A ring of 15 squares around 1/4 of a flux quantum

· A B · · ·
C D E F G H
I ○ ○ ○ J ·
K L M N O ·

A flux f = 1/4 threads the hole ○, and the lettered unit squares are field-free, with Neumann walls. Bound the lowest eigenvalue λ₁ of the continuum magnetic Laplacian.

Bounds, including those on the difference between two levels, are rounded outwards (lower ones down, upper ones up). Gaps and that difference come from the printed bounds.

For an upper bound, let ψ have constant modulus, and let its phase change only across the strips from the hole to the outside: F, I, J, L, M and N of length 1; AD and BE of length 2. They add like resistors, to Σ1/length = 7, so λ₁ ≤ (π/2)²/(15×7) ≤ 0.0235.

From below, split ψ into its means on the squares and a remainder, which costs at least π². That gives 1/λ₁ ≤ 1/a + 1/π², where a is the lowest level of the squares' graph Laplacian, with the phase π/2 on KL. Less 0.0138, that matrix has these Gaussian pivots:

square | neighbours | diagonal | pivot
A | B D | 1.9862 | 1.986
B | A E | 1.9862 | 1.483
C | D I | 1.9862 | 1.986
D | A C E | 2.9862 | 1.808
E | B D F | 2.9862 | 1.319
F | E G | 1.9862 | 1.228
G | F H J | 2.9862 | 2.172
H | G | 0.9862 | 0.526
I | C K | 1.9862 | 1.126
J | G O | 1.9862 | 1.088
K | I L | 1.9862 | 1.070
L | K M | 1.9862 | 1.051
M | L N | 1.9862 | 1.035
N | M O | 1.9862 | 1.020
O | J N | 1.9862 | 0.00088

All 15 are positive, so a > 0.0138 and λ₁ ≥ 0.0137. On Crouzeix–Raviart triangles of diameter h:

h | edges | Liu's bound | linear Ritz | gap/Ritz | time
1 | 104 | 0.0152 | 0.0188 | 19% | 9 ms
1/2 | 388 | 0.0161 | 0.0176 | 8.5% | 20 ms
1/4 | 1496 | 0.01650 | 0.01707 | 3.3% | 30 ms
1/8 | 5872 | 0.01666 | 0.01689 | 1.4% | 0.1 s

Given Liu's bound on a higher level, Lehmann–Goerisch with quartic elements encloses two.

f | graph bound | given | λ₁ | λ₂ | strips' bound
1/10 | 0.00222 | λ₃ ≥ 0.307 | 0.002706 to 0.002707 | 0.2142 to 0.2143 | π²/2625 ≤ 0.00376
1/5 | 0.00889 | λ₃ ≥ 0.355 | 0.01077 to 0.01078 | 0.1726 to 0.1727 | 4π²/2625 ≤ 0.0151
1/4 | 0.0137 | λ₃ ≥ 0.379 | 0.01677 to 0.01678 | 0.1530 to 0.1531 | π²/420 ≤ 0.0235
3/10 | 0.0197 | λ₃ ≥ 0.402 | 0.02400 to 0.02401 | 0.1346 to 0.1347 | 3π²/875 ≤ 0.0339
2/5 | 0.0341 | λ₃ ≥ 0.44 | 0.04156 to 0.04157 | 0.1020 to 0.1022 | 16π²/2625 ≤ 0.0602
9/20 | 0.0417 | λ₃ ≥ 0.451 | 0.05061 to 0.05062 | 0.08927 to 0.08928 | 27π²/3500 ≤ 0.0762
1/2 | 0.0457 | λ₃ ≥ 0.456 | 0.05543 to 0.05545 | 0.08318 to 0.08319 | π²/105 ≤ 0.0940

At f = 1/2 they avoid crossing by 0.0277 to 0.0278, and the lower quartic state has these probabilities, in percent and uncertified:

   · 11.3 11.7    ·    ·    ·
 8.1 10.2 11.1 10.2  8.9  9.2
 5.1    ○    ○    ○  6.0    ·
 2.6  0.8  0.1  1.3  3.4    ·